Spin-3/2 Ising model on the body-centred tetragonal lattice, with J₁, J₂, J₃, h and D

The infinite body-centred tetragonal lattice consists of the integer points (x, y, z) with all three coordinates even or all odd, with metric R² = x² + y² + 3z². Each site has a doubled spin S = ±1 or ±3, and H = Σ J SᵢSⱼ + Σ D Sᵢ² − Σ h Sᵢ, counting each pair once, with couplings labelled by symmetry class.

class | R² | example | pairs per site
1 | 4 | (0,0,0) to (2,0,0) | 2
2 | 5 | (0,0,0) to (1,1,1) | 4
3 | 8 | (0,0,0) to (2,2,0) | 2

Bound the ground-state energy per site, E₀, for (J₁, J₂, J₃, h, D) = (5, 5, −3, 140, 17), (20, 15, 3, 70, 48), (5, −4, 4, 44, 2) and (4, 3, 2, 91, 1).

With spatial averages M = ⟨S⟩, Q = ⟨S²⟩ and C = ⟨SᵢSⱼ⟩, the energy per site is E = 2J₁C₁ + 4J₂C₂ + 2J₃C₃ − hM + DQ. An inequality that holds in every state of a small cluster can be averaged over all the cluster's symmetry images. That makes it a linear constraint on these moments in any configuration, periodic or not. Below, a, b, c, … are the values on a cluster's sites, in order, and brackets give the classes of their pairs. Each step adds a constraint that the last optimum violates, and minimizes E again. The steps were picked from a wider search, with the final certificate known.

For (5, 5, −3, 140, 17), E = −140M + 17Q + 10C₁ + 20C₂ − 6C₃. Term by term, E ≥ −727 at the moments (M, Q, C₁, C₂, C₃) = (3, 1, −9, −9, 9).
On the site a (0,0,0), ⟨(a−2)²⟩ = 4 − 4M + Q ≥ 1, as the sum is odd, so L₁ = 3 − 4M + Q ≥ 0. It was −8 at the last optimum; now linear programming gives E ≥ −591 at (3, 9, −9, −9, 9).
On (0,0,0), (1,1,1) [in class 2], (a+b−3)² ≥ 1 gives L₂ = 4 − 6M + Q + C₂ ≥ 0. It was −14; now E ≥ −311 at (3, 9, −9, 5, 9).
On (0,0,0), (2,0,0) [in class 1], (a+b−1)² ≥ 1 gives L₃ = −2M + Q + C₁ ≥ 0. It was −6; now E ≥ −251 at (3, 9, −3, 5, 9).
On the sites of L₂, −3a − 3b + ab ≥ −9 in all 4² states, so L₄ = 9 − 6M + C₂ ≥ 0. It was −4; now E ≥ −199 at (2, 5, −1, 3, 9).
On (0,0,0), (2,2,0) [in class 3], (b−a+1)² ≥ 1 gives L₅ = Q − C₃ ≥ 0. It was −4; now E ≥ −175 at (2, 5, −1, 3, 5).
On the sites of L₃, −3a − 3b + ab ≥ −9 in all 4² states, so L₆ = 9 − 6M + C₁ ≥ 0. It was −4, but (1, 5, −3, −3, 5) still reaches −175.
On the triangle a (0,0,0), b (2,0,0), c (1,1,1) [ab in class 1; ac, bc in 2], (a+b+c−4)² ≥ 1 gives L₇ = 15 − 24M + 3Q + 2C₁ + 4C₂ ≥ 0. It was −12; now E ≥ −135 at (2, 5, 3, 3, 5).
On the tetrahedron a (0,0,0), b (2,0,0), c (1,−1,1), d (1,1,1) [ab, cd in 1; ac, ad, bc, bd in 2], ⟨(a+b+c+d−7)²⟩ = 49 − 56M + 4Q + 4C₁ + 8C₂ ≥ 1, so L₈ = 12 − 14M + Q + C₁ + 2C₂ ≥ 0. It was −2; now E ≥ −117 at (3/2, 3, 0, 3, 3).
The certificate is E + 117 = (1/2)L₁ + 6L₅ + (1/2)L₇ + 9L₈, in which no term is negative. From above, a search of periodic cells suggests S = +3 where x + y + z ≡ 0 mod 4; otherwise S = +1 (4-site cell). Per cell SᵢSⱼ sums to 16 over 8, 32 over 16 and 24 over 8 pairs, and the moments are (3/2, 3, 2, 2, 3), so E₀ = −117.
Relative to the ordering energy (a uniformly random configuration’s energy minus this one’s), 85 + 117 = 202, the gap went 302%, 235%, 96%, 66%, 41%, 29%, 29%, 8.9%, 0, and dropping one constraint reopens it to 0.50% (L₁), 18% (L₅), 0.50% (L₇) or 8.9% (L₈). The simpler choice of S = +3 where x − y ≡ 0 mod 4; otherwise S = +1 (2-site cell) has moments (2, 5, 3, 4, 5), so the certificate's nonzero term is L₇ = 4, and it lies (1/2)·4 = 2 above the lower bound.

For (20, 15, 3, 70, 48), E = −70M + 48Q + 40C₁ + 60C₂ + 6C₃. With L₁ to L₈, E ≥ −616 at (−3, 1, −7, −9, −9).
On the sites of L₂, (a+b−1)² ≥ 1 gives L₉ = −2M + Q + C₂ ≥ 0. It was −2; now E ≥ −600 at (−3, 3, −9, −9, −9).
On the sites of L₃, (a+b+1)² ≥ 1 gives L₁₀ = 2M + Q + C₁ ≥ 0. It was −12; now E ≥ −5982/13 at (−6/13, 105/13, −93/13, −9, −9).
On the sites of L₈, ⟨(a+b+c+d−1)²⟩ = 1 − 8M + 4Q + 4C₁ + 8C₂ ≥ 1, so L₁₁ = −2M + Q + C₁ + 2C₂ ≥ 0. It was −210/13; now E ≥ −46 at (0, 1, −1, 0, −9).
On the tetrahedron a (0,0,0), b (2,0,0), c (0,2,0), d (1,1,1) [ab, ac in 1; ad, bd, cd in 2; bc in 3], ⟨(a+b+c+d−1)²⟩ = 1 − 8M + 4Q + 4C₁ + 6C₂ + 2C₃ ≥ 1, so L₁₂ = −4M + 2Q + 2C₁ + 3C₂ + C₃ ≥ 0. It was −9; now E ≥ 8 at (0, 1, −1, 0, 0).
On the square a (0,0,0), b (2,0,0), c (0,2,0), d (2,2,0) [ab, ac, bd, cd in 1; ad, bc in 3], ⟨(a+b+c+d−1)²⟩ = 1 − 8M + 4Q + 8C₁ + 4C₃ ≥ 1, so L₁₃ = −2M + Q + 2C₁ + C₃ ≥ 0. It was −1; now E ≥ 25/2 at (−1/4, 1, −1/2, −1/2, −1/2).
On a (0,0,0), b (2,0,0), c (0,2,0), d (2,2,0), e (1,1,1) [ab, ac, bd, cd in 1; ae, be, ce, de in 2; ad, bc in 3], ⟨(a+b+c+d+e)²⟩ = 5Q + 8C₁ + 8C₂ + 4C₃ ≥ 1, so L₁₄ = −1 + 5Q + 8C₁ + 8C₂ + 4C₃ ≥ 0. It was −6; now E ≥ 64/5 at (1/5, 1, −1/5, −1/5, −1/5).
The certificate is E − 64/5 = 28L₁₁ + (6/5)L₁₂ + (23/5)L₁₃ + (1/20)L₁₄ + (51/4)(−1 + Q). Take S = −1 where 2x + y ≡ 0, 2 mod 5; otherwise S = +1 (5-site cell). Per cell SᵢSⱼ sums to −2 over 10, −4 over 20 and −2 over 10 pairs, which matches the optimum, so E₀ = 64/5.
Relative to the ordering energy, 240 − 64/5 = 1136/5, the gap went 277%, 270%, 208%, 26%, 2.1%, 0.13%, 0, and dropping one constraint reopens it to 32% (L₁₁), 0.35% (L₁₂), 1.0% (L₁₃) or 0.13% (L₁₄). As C₁ = −1/5 + L₁₁ − (4/5)L₁₂ + (3/5)L₁₃ + (1/20)L₁₄ − (1/4)(−1 + Q), any configuration within ε of E₀ has −1/5 − (2/3)ε ≤ C₁ ≤ −1/5 + ε.

For (5, −4, 4, 44, 2), E = −44M + 2Q + 10C₁ − 16C₂ + 8C₃. With L₁ to L₁₄, E ≥ −1824/7 at (15/7, 39/7, 27/7, 9, −9).
On the sites of L₅, (a+b−1)² ≥ 1 gives L₁₅ = −2M + Q + C₃ ≥ 0. It was −54/7; now E ≥ −240 at (3/2, 9, 0, 9, −6).
On the sites of L₅, −3a − 3b + ab ≥ −9 in all 4² states, so L₁₆ = 9 − 6M + C₃ ≥ 0. It was −6; now E ≥ −216 at (9/8, 9, −9/4, 9, −9/4).
On the square a (0,0,0), b (2,0,0), c (0,2,0), d (2,2,0), add these lines, whose means follow the arrows:
  −3(a + b + c + d) → −12M
  ab + ac + bd + cd → 4C₁
  ad + bc → 2C₃
Over 4⁴ states the least sum is −18, so L₁₇ = 9 − 6M + 2C₁ + C₃ ≥ 0. It was −9/2; now E ≥ −204 at (3/2, 3, 0, 9, 0).
On the sites of L₃, (a+b−3)² ≥ 1 gives L₁₈ = 4 − 6M + Q + C₁ ≥ 0. It was −2; now E ≥ −1016/5 at (13/10, 19/5, 0, 9, −6/5).
On a (0,0,0), b (2,0,0), c (0,2,0), d (2,2,0), e (1,1,1), add:
  12e − 6(a + b + c + d) → −12M
  3e² → 3Q
  2(ab + ac + bd + cd) → 8C₁
  −4(ae + be + ce + de) → −16C₂
  2(ad + bc) → 4C₃
Over 4⁵ states the least sum is −45, so L₁₉ = 45 − 12M + 3Q + 8C₁ − 16C₂ + 4C₃ ≥ 0. It was −108; now E ≥ −102 at (3/2, 9, 0, 27/8, 0).
On the sites of L₁₉, add:
  6e − 6(a + b + c + d) → −18M
  ab + ac + bd + cd → 4C₁
  −(ae + be + ce + de) → −4C₂
  ad + bc → 2C₃
Over 4⁵ states the least sum is −36, so L₂₀ = 18 − 9M + 2C₁ − 2C₂ + C₃ ≥ 0. It was −9/4; now E ≥ −98 at (1, 9, 0, 3, −3).
The certificate is E + 98 = 3L₁₆ + (1/9)L₁₇ + (7/9)L₁₉ + (16/9)L₂₀ + (1/3)(9 − Q). Take S = −3 where 5x − y ≡ 0, 2, 6, 20 mod 24; otherwise S = +3 (12-site cell). Per cell SᵢSⱼ sums to 0 over 24, 144 over 48 and −72 over 24 pairs, which matches the optimum, so E₀ = −98.
Relative to the ordering energy, 10 + 98 = 108, the gap went 151%, 131%, 109%, 98%, 97%, 3.7%, 0, and dropping one constraint reopens it to 22% (L₁₆), 0.28% (L₁₇), 56% (L₁₉) or 3.7% (L₂₀). For general couplings the multipliers are 2J₃ − J₁ on L₁₆, (9J₁ + 12J₂ + 12J₃ − h)/9 on L₁₇, (12J₃ − 6J₂ − h)/36 on L₁₉, (2h − 6J₂ − 24J₃)/9 on L₂₀ and (12J₃ − 6J₂ − h − 12D)/12 on (9 − Q). Varying J₂ alone, the proof holds for −49/12 ≤ J₂ ≤ −10/3. Below −49/12 the structure is beaten by S = +3 everywhere, with moments (3, 9, 9, 9, 9).

For (4, 3, 2, 91, 1), E = −91M + Q + 8C₁ + 12C₂ + 4C₃. With L₁ to L₂₀, E ≥ −131 at (1, 8, 0, −3, −3).
On the sites of L₁₄, ⟨(a+b+c+d+e−8)²⟩ = 64 − 80M + 5Q + 8C₁ + 8C₂ + 4C₃ ≥ 1, so L₂₁ = 63 − 80M + 5Q + 8C₁ + 8C₂ + 4C₃ ≥ 0. It was −13; now E ≥ −1368/11 at (9/11, 9, 9/11, −45/11, −45/11).
On the sites of L₁₉, add:
  −6(a + b + c + d + e) → −30M
  ab + ac + bd + cd → 4C₁
  ae + be + ce + de → 4C₂
  ad + bc → 2C₃
Over 4⁵ states the least sum is −36, so L₂₂ = 18 − 15M + 2C₁ + 2C₂ + C₃ ≥ 0. It was −54/11; now E ≥ −558/5 at (9/5, 9, 9/5, 9/5, 9/5).
The certificate is E + 558/5 = (22/5)L₄ + (2/5)L₆ + (1/5)L₁₆ + (1/5)L₂₁ + 3L₂₂. Take S = −3 where 2x + y ≡ 0 mod 5; otherwise S = +3 (5-site cell). Per cell SᵢSⱼ sums to 18 over 10, 36 over 20 and 18 over 10 pairs, which matches the optimum, so E₀ = −558/5.
Relative to the ordering energy, 5 + 558/5 = 583/5, the gap went 17%, 11%, 0, and dropping one constraint reopens it to 8.9% (L₄), 1.0% (L₂₁) or 11% (L₂₂). Dropping just L₆ or L₁₆ costs nothing. For general couplings the multipliers are (12J₂ + 2h − 24J₁ − 24J₃ − 8D)/15 on L₄, (6J₁ − 48J₂ − 24J₃ + 2h − 8D)/15 on L₆, (18J₃ + h − 12J₁ − 24J₂ − 4D)/15 on L₁₆, D/5 on L₂₁ and (12J₁ + 24J₂ + 12J₃ − h − 8D)/15 on L₂₂. Varying h alone, the proof holds for 88 ≤ h ≤ 136.

The searches whose results were kept took 0.9 s.